# Onsager's bound, improved by the squares of the random-phase approximation: one B–C σ bond and one B–H σ bond of the molecule BC=NF

The molecule CH₃BFN (SMILES BC=NF). Bond lengths in Å: B–C 1.55; B–H5 1.17. We keep 4 electrons in 4 localized RHF/cc-pVDZ orbitals, and freeze the other 26. Filled in the mean field: 1 = σ(B–C), 2 = σ(B–H5). Empty: 3 = σ*(B–C), 4 = σ*(B–H5).

H = Σ h_pq E_pq + ½ Σ (pq|rs) (E_pq E_rs − δ_qr E_ps), where E_pq = a†_p↑ a_q↑ + a†_p↓ a_q↓. It is defined by these rounded integrals, in millihartree, with h_pq = h_qp and (pq|rs) = (qp|rs) = (rs|pq). Any others are zero.
h11 = −2095, h22 = −1916, h33 = −1141, h44 = −1113, h12 = −93, h13 = −50, h14 = −37, h23 = −55, h24 = −75, h34 = −56
(11|11) = 687, (11|22) = 337, (11|33) = 588, (11|44) = 361, (22|22) = 641, (22|33) = 365, (22|44) = 590, (33|33) = 555, (33|44) = 385, (44|44) = 592
(12|12) = 9, (13|13) = 128, (14|14) = 14, (23|23) = 20, (24|24) = 135, (34|34) = 23
(11|12) = 3, (11|13) = −63, (11|14) = −5, (11|23) = 33, (11|24) = 67, (11|34) = 11, (22|12) = 12, (22|13) = 62, (22|14) = 24, (22|23) = −2, (22|24) = −49, (22|34) = 19, (33|12) = 3, (33|13) = −37, (33|14) = −4, (33|23) = 22, (33|24) = 69, (33|34) = 5, (44|12) = 8, (44|13) = 67, (44|14) = 17, (44|23) = −4, (44|24) = −47, (44|34) = 11
(12|13) = 9, (12|14) = 10, (12|23) = 10, (12|24) = 6, (12|34) = 11, (13|14) = 5, (13|23) = −6, (13|24) = 20, (13|34) = −5, (14|23) = 10, (14|24) = −5, (14|34) = 16, (23|24) = 8, (23|34) = 16, (24|34) = −10

Proved bounds are rounded outwards, the gaps between them come from the printed numbers, and a number after “at most” is rounded up. Means, estimates and other approximate numbers below are rounded one at a time, so a list of them can miss its exact total in the last digit, and one that shows as zero may just be small. The bounds and gains that are used to compare choices come from unrounded coefficients, so a proof with rounded ones can differ from them. Choices that are combined are tuned again together, so their gains do not simply add.

The aim is to bound the lowest energy E of 4 electrons from below, by writing H as nonnegative operators plus a one-electron operator. Write E12 for E_pq with p = 1 and q = 2, n1 = E11, T12 = E12 + E21 and |A|² = A†A.

## The repulsion as a sum of squares

Measure the densities from their mean-field values: δn1 = n1 − 2, δn2 = n2 − 2, δn3 = n3 and δn4 = n4. Let X_pq be δn_p for p = q and T_pq for p < q, and W = ½ Σ (pq|rs) X_pq X_rs, summed over p ≤ q and r ≤ s. Then H − W = Σ h_pq E_pq + J − S. Here J is the mean field's Hartree potential less its Hartree energy, and S = ½ Σ (pr|rq) E_pq is the self-interaction:
J = −4004 + 2048 n1 + 1956 n2 + 1906 n3 + 1902 n4 + 30 T12 − 2 T13 + 38 T14 + 62 T23 + 36 T24 + 60 T34
S = 419 n1 + 402.5 n2 + 363 n3 + 382 n4 + 2 T12 − 37 T13 + 6.5 T14 + 9.5 T23 − 35 T24 + 14.5 T34

Completing the square in each X in turn (a Cholesky factorization) writes W as a sum of squares of Hermitian operators, whose weights are all positive: δn1 344, δn2 238, δn3 20, δn4 21, T12 4.3, T13 44, T14 0.68, T23 2.4, T24 29, T34 0.49. Dropping W, as Onsager did, leaves
H ≥ −4004 − 466 n1 − 362.5 n2 + 402 n3 + 407 n4 − 65 T12 − 15 T13 − 5.5 T14 − 2.5 T23 − 4 T24 − 10.5 T34
A one-electron operator is least when the lowest eigenvectors of its matrix are filled with two electrons each. Its eigenvalues, rounded down, are −497.7, −331.2, 393.9 and 415.3, so E ≥ −4004 − 2·497.7 − 2·331.2 = −5661.8. Here and below, weights and slacks are shown rounded, but the weights' signs and the bounds on the eigenvalues were checked in exact arithmetic.

## A trial state

H is small enough to diagonalize numerically, so we use the ground state and its energy to choose a short trial state, allowing up to seven configurations and 26 determinants in all. For an upper bound, mix these configurations, where |2200⟩ means a†_1↑ a†_1↓ a†_2↑ a†_2↓ acting on the vacuum, and so on:
φ1 = |2200⟩
φ2 = |2002⟩
φ3 = |0220⟩
φ4 = |↑↑↓↓⟩ + |↑↓↑↓⟩ − 2|↑↓↓↑⟩ − 2|↓↑↑↓⟩ + |↓↑↓↑⟩ + |↓↓↑↑⟩
φ5 = |2020⟩
The determinant |2200⟩ has the energy −2·2095 − 2·1916 + 687 + 641 + 4·337 − 2·9 = −5364. By the Slater–Condon rules, the lower triangle of ⟨φi|H + 5364|φj⟩ is
φ1: 0
φ2: 135, 1643
φ3: 128, 0, 1866
φ4: −120, −54, −54, 22062
φ5: 20, 23, 9, 66, 2230
Take ψ = 200 φ1 − 16 φ2 − 14 φ3 + φ4 − 2 φ5. Then ⟨ψ|H + 5364|ψ⟩ = −822522 and ⟨ψ|ψ⟩ = 40468, so E ≤ −5364 − 822522/40468 ≤ −5384.3.

## Where the slack is

Dropping W treats every X as if it could stay at zero. But in |2200⟩ a transition density T_ia, from an orbital i to an emptier orbital a, has ⟨T_ia²⟩ = n_i − n_a, so the loss should be near ½ Σ (n_i − n_a)(ia|ia) = 128 + 14 + 20 + 135 = 297. The bounds are in fact about 277.5 apart, of which ⟨W⟩ in ψ is 257.9, and 19.6 is the one-electron operator's mean in ψ above its minimum.

## Squares that nearly vanish on the ground state

The de-excitation E_ia gives zero on the mean-field state, so a square built around it wastes little. With a little T_ia added, w E_ia + c T_ia = (w + c) E_ia + c E_ai has the form of an annihilation operator of the random-phase approximation. For any C = Σ c_pq X_pq and w > 0,
|w E_ia + C|²/w = w E_ai E_ia + ½ (T_ia C + C T_ia) + C²/w + ½ [E_ai − E_ia, C].
The two middle terms come out of W. The commutator is a one-electron operator, by [E_pq, E_rs] = δ_qr E_ps − δ_ps E_rq. The first term has to be paid for by the gap between the two orbitals' levels, which are the coefficients of n_i and n_a in the bound on H above. The operator E_ai E_ia is at most 2, and vanishes if a is empty or i is full, so for any split w = u + v with u, v ≥ 0,
2u (2 − n_i) + 2v n_a − w E_ai E_ia ≥ 0.
Subtracting this from H raises level i by 2u and lowers level a by 2v. For an estimate take C = c T_ia alone. It uses up the term ½ K T_ia² of W, where K = (ia|ia), when c + c²/w = K/2, and its commutator c (n_a − n_i) then gains c for each electron that i has more than a. The levels meet when 2w + 2c reaches their gap Δ, which gives c = KΔ/(2K + 2Δ).

| excitation i → a | K | Δ | c | w | estimated gain |
| --- | --- | --- | --- | --- | --- |
| 1 → 3 | 128 | 868 | 56 | 378 | 112 |
| 1 → 4 | 14 | 873 | 7 | 430 | 14 |
| 2 → 3 | 20 | 764.5 | 9.7 | 373 | 19 |
| 2 → 4 | 135 | 769.5 | 57.4 | 327 | 115 |

Excitations that share an orbital have to share its distance from the Fermi level, so begin with the best set that share none, leaving out any that gains under a tenth as much as the largest. That is 1 → 3 and 2 → 4, for an estimated gain of 227. Once T_ia² is used up, W can stay positive only if its other terms with T_ia go too. So each further X_pq enters C with about (ia|pq)/(1 + 2c/w), less whatever any other squares already take of that coupling. Since all the levels have to fit around one Fermi level, we take w and its split into u and v from a numerical optimization of every coefficient, and then tune them to suit this rule for C.

For 1 → 3 take u = 160 and v = 140:
640 − 320 n1 + 280 n3 − 300 E31E13 ≥ 0
|300 E13 + C13|²/300 ≥ 0, with C13 = 53.7 T13 − 48 δn1 + 47 δn2 − 29 δn3 + 51 δn4 + 6 T12 + 4 T14 − 5 T23 + 7.3 T24 − 3 T34
½ [E31 − E13, C13] = −53.7 n1 + 53.7 n3 + 2.5 T12 − 9.5 T13 + 1.5 T14 + 3 T23 + 2 T34

For 2 → 4 take u = 140 and v = 160:
560 − 280 n2 + 320 n4 − 300 E42E24 ≥ 0
|300 E24 + C24|²/300 ≥ 0, with C24 = 56.5 T24 + 50 δn1 − 37 δn2 + 51 δn3 − 36 δn4 + 4 T12 + 7.3 T13 − 4 T14 + 6 T23 − 7 T34
½ [E42 − E24, C24] = −56.5 n2 + 56.5 n4 + 2 T12 + 2 T14 + 3.5 T23 − 0.5 T24 + 3 T34

Subtract all these nonnegative operators from H. An exact Cholesky factorization confirms that what remains of W is still a sum of squares. Its terms in the T_ia² are roughly
0.51 T13² + 6.9 T14² + 9.8 T23² + 0.18 T24²
Dropping it leaves
H ≥ −5204 − 92.3 n1 − 26 n2 + 68.3 n3 + 30.5 n4 − 69.5 T12 − 5.5 T13 − 9 T14 − 9 T23 − 3.5 T24 − 15.5 T34
Its eigenvalues, rounded down, are −137.3, 17.4, 25.8 and 74.4, so E ≥ −5204 − 2·137.3 + 2·17.4 = −5443.8.

The lower bound is at most 59.5 below the upper bound. Evaluating each nonnegative part in ψ shows where that slack lies.

| part | slack |
| --- | --- |
| the bound on E31E13 | 3.0 |
| the square for 1 → 3 | 5.9 |
| the bound on E42E24 | 3.9 |
| the square for 2 → 4 | 5.6 |
| what remains of W | 35.5 |
| the one-electron part | 5.6 |

## What to add next

- A square for another excitation takes its exchange integral out of W, but competes for the same gaps.
- The bound on E_ai E_ia is loose when both electrons have moved from i to a. Squares of pair operators can put that slack to use. A plain square leaves a loss of K − 2c = K²/(K + Δ), which is roughly twice the pair's true correlation energy, so they should win back about half of that.
- Any sum q of the δn is an integer, so q(q + 1) ≥ 0 and q(q − 1) ≥ 0. Subtracting a multiple of the first spends some of W to lower those orbitals' levels, and of the second to raise them, which can leave more room for u and v.
- A leftover term in T_ia lets the one-electron part mix i and a without paying any repulsion. Centring the squares on another density adds that density's potential, which can cancel the term.

With every coefficient optimized numerically, the inequalities used so far would give about −5442.6. The table has a selection of candidates. The last column is how much each candidate would add to that, optimized in the same way (computed, not proved).

| candidate | evidence | gain |
| --- | --- | --- |
| a square for 1 → 4 | what remains of W's T14² term is 14 in ψ, and level 4 is now 123 above level 1 | 10.6 |
| a square for 2 → 3 | what remains of W's T23² term is 19 in ψ, and level 3 is now 94 above level 2 | 13.7 |
| pair squares for 1 → 3 | ½ K²/(K + Δ) ≈ 8.2 | 7.8 |
| pair squares for 2 → 4 | ½ K²/(K + Δ) ≈ 10.1 | 8.6 |
| a downward shift of levels 2 and 4 | now at −26 and 31 | 0.0 |
| an upward shift of levels 2 and 4 | now at −26 and 31 | 0.0 |
| new centres | T23 has the coefficient −9, and level 3 is now 94 above level 2 | 2.5 |

Go through the best candidates in order of gain, keeping each that still adds enough to those already kept, up to three now and two more in a second and last round. What counts as enough is set afresh in each round, from its best gain and the distance to the upper bound. Take a square for 2 → 3, a square for 1 → 4 and pair squares for 2 → 4, for a bound of about −5406.9.

After that the others would add: pair squares for 1 → 3, 8.6; a downward shift of levels 2 and 4, 0.0; an upward shift of levels 2 and 4, 0.0; new centres, 0.4.

Take pair squares for 1 → 3 as well, for a bound of about −5398.3.

## The improved proof

Start again from Onsager's form of H, with new weights and with operators D in place of the C. The weights are found as before, and the D follow the same rule as the C. With that rule and the rounding, the proof can fall short of the optimized bound.

With the pair operator P_p = a_p↓ a_p↑, the bound on E_ai E_ia still holds after subtracting 2u |P_i†|² + 2v |P_a|². Put in their place 2u |P_i† + t P_a†|² + 2v |P_a + t P_i|², which nearly vanish if −t is near the amplitude for moving the pair from i to a. Since 2 (P_a†P_i + P_i†P_a) = T_ia² − 2 E_ai E_ia + n_a − n_i, 2|P_i|² ≤ n_i and 2|P_a†|² ≤ 2 − n_a, that gives
2u (2 − n_i) + 2v n_a + ½ s (T_ia² + n_a − n_i) + u t² (2 − n_a) + v t² n_i − w E_ai E_ia ≥ 0,
where s = 2 (u + v) t and w = u + v + s. We round u t² and v t² up.

For 1 → 3 take u = 140, v = 110 and s = 51, so that t ≈ 0.10:
563 − 304.3 n1 + 244 n3 + 25.5 T13² − 301 E31E13 ≥ 0
|301 E13 + D13|²/301 ≥ 0, with D13 = 34.3 T13 − 53 δn1 + 52 δn2 − 32 δn3 + 56 δn4 + 7 T12 + 3.8 T14 − 4.4 T23 + 8 T24 − 4 T34
½ [E31 − E13, D13] = −34.3 n1 + 34.3 n3 + 2.2 T12 − 10.5 T13 + 2 T14 + 3.5 T23 + 1.9 T34

For 2 → 4 take u = 110, v = 150 and s = 53, so that t ≈ 0.10:
442.4 − 244.9 n2 + 325.3 n4 + 26.5 T24² − 313 E42E24 ≥ 0
|313 E24 + D24|²/313 ≥ 0, with D24 = 36.3 T24 + 56 δn1 − 42 δn2 + 57 δn3 − 40 δn4 + 4 T12 + 8.3 T13 − 3.9 T14 + 5.8 T23 − 8 T34
½ [E42 − E24, D24] = −36.3 n2 + 36.3 n4 + 1.95 T12 + 2 T14 + 4 T23 − T24 + 2.9 T34

For 2 → 3 take u = 7 and v = 42:
28 − 14 n2 + 84 n3 − 49 E32E23 ≥ 0
|49 E23 + D23|²/49 ≥ 0, with D23 = 8.1 T23 + 23 δn1 − δn2 + 15 δn3 − 2 δn4 + 7 T12 − 0.7 T13 + 4.4 T14 + 0.9 T24 + 11 T34
½ [E32 − E23, D23] = −8.1 n2 + 8.1 n3 + 0.35 T12 + 3.5 T13 − 8 T23 − 5.5 T24 + 0.45 T34

For 1 → 4 take u = 31 and v = 7:
124 − 62 n1 + 14 n4 − 38 E41E14 ≥ 0
|38 E14 + D14|²/38 ≥ 0, with D14 = 5.5 T14 − 5 δn1 + 17 δn2 − 3 δn3 + 12 δn4 + 7 T12 + 0.5 T13 + 3.4 T23 − 0.5 T24 + 11 T34
½ [E41 − E14, D14] = −5.5 n1 + 5.5 n4 + 0.25 T12 − 5.5 T13 − 8.5 T14 + 3.5 T24 + 0.25 T34

Subtract all these nonnegative operators from H. An exact Cholesky factorization confirms that what remains of W is still a sum of squares. Its terms in the T_ia² are roughly
0.055 T13² + 0.21 T14² + 0.085 T23² + 0.25 T24²
Dropping it leaves
H ≥ −5161.4 − 59.9 n1 − 59.2 n2 + 31.6 n3 + 25.9 n4 − 69.75 T12 − 2.5 T13 − T14 − 2 T23 − T24 − 16 T34
Its eigenvalues, rounded down, are −129.4, 10.1, 12.5 and 45, so E ≥ −5161.4 − 2·129.4 + 2·10.1 = −5400.

The lower bound is at most 15.7 below the upper bound. Evaluating each nonnegative part in ψ shows where that slack lies.

| part | slack |
| --- | --- |
| the bound on E31E13 | 0.8 |
| the square for 1 → 3 | 1.1 |
| the bound on E42E24 | 0.6 |
| the square for 2 → 4 | 0.8 |
| the bound on E32E23 | 1.0 |
| the square for 2 → 3 | 3.2 |
| the bound on E41E14 | 0.8 |
| the square for 1 → 4 | 2.3 |
| what remains of W | 2.6 |
| the one-electron part | 2.4 |
| rounding of the total and of the rows above | 0.1 |

## Result

So −5400.0 ≤ E ≤ −5384.3 is proved for this Hamiltonian. The window is 15.7 millihartree wide, against the 20.3 by which the upper bound lies below the mean-field determinant. Diagonalizing in floating point gives E ≈ −5384.9, which isn't part of the proof.